Frustrating spins 2 on a pair of edge-sharing tetrahedra

All 6 sites have spin s = 2. H = Σ J Sᵢ·Sⱼ over 11 bonds:
J = 2 on 1–3, 1–4, 2–5, 2–6
J = 1 on 1–5, 1–6, 2–3, 2–4
J = x on 1–2, 3–4, 5–6
As x rises from 0, bound the first point x* at which the ground state's total spin changes.

Bounds are rounded outwards (lower ones down, upper ones up), and the intercepts and slopes of the states' lines are rounded up. Percentages come from the printed bounds.

Write H = A + xB. For x ≤ 0, Lieb–Mattis applies to the sublattices {1,2} and {3,4,5,6}, of spins 2×2 = 4 and 4×2 = 8, so S = 4. Let E be the lowest energy with S = 4, and F that of the other 12 sectors. Certified diagonalization (<0.1 s) gives, at x = 0:
S | multiplets | energy ≥ | slope ⟨B⟩ ≤
0 | 65 | −33.225 | 10.828
1 | 180 | −38.367 | 11.264
2 | 260 | −43.676 | 11.534
3 | 295 | −49.069 | 11.730
4 | 285 | −54.516 | 11.881
5 | 240 | −46.932 | 11.902
6 | 180 | −37.845 | 11.922
7 | 120 | −27.257 | 11.941
The 5 sectors left out have energy ≥ −15.173.

Split B into solvable pieces:
  S₁·S₂ ≥ −2×(2 + 1) = −6
  S₃·S₄ ≥ −2×(2 + 1) = −6; likewise S₅·S₆
So B ≥ −6 − 2×6 = −18. By Weyl, F ≥ −49.069 − 18x while E's state at x = 0 gives E ≤ −54.515 + 11.881x, so x* ≥ 5.446/29.881 ≥ 0.182.

E and F are concave, so they lie above their chords and below their states' lines ⟨A⟩ + x⟨B⟩. The spin holds while one of E's lines is under F's chords, and has changed once one of F's lines is under E's chords. A coarse scan first finds the spin changed at x = 1.5, so start there.
x = 1.5: E ≥ −36.795 with line −54.359 + 11.71x, and F ≥ −36.848 (S = 2) with line −42.198 + 3.568x.
  −54.359 + 11.71x minus F's chord is −5.29 at 0 and 0.054 at 1.5, so x* ≥ 1.5×5.29/5.344 ≥ 1.4848.
  −42.198 + 3.568x minus E's chord is 12.318 at 0 and −0.051 at 1.5, so x* ≤ 1.5×12.318/12.369 ≤ 1.4939.
x = 1.49: E ≥ −36.9114 with line −54.3623 + 11.7122x, and F ≥ −36.8833 (S = 2) with line −42.2052 + 3.5719x.
  [0, 1.49] is safe: at worst, at 1.49, −36.911 < −36.884.
  −54.3623 + 11.7122x minus F's chord is −0.027822 at 1.49 and 0.054 at 1.5, so x* ≥ 1.49 + 0.01×0.027822/0.081822 ≥ 1.4934.
  −42.2052 + 3.5719x minus E's chord is 0.028331 at 1.49 and −0.05235 at 1.5, so x* ≤ 1.49 + 0.01×0.028331/0.080681 ≤ 1.4936.

So 1.4934 ≤ x* ≤ 1.4936. The width is 0.013% of the lower end, and Weyl's bound reached 12% of that end. To first order in x, S = 0 would cross at (−33.225 + 54.516)/(11.881 − 10.828) ≈ 20.2. Classical spins start to cant near 1.50. Further diagonalization finds a ground state with S = 2 at x = 1.5; S = 0 at x = 2, 3, 5 and 10.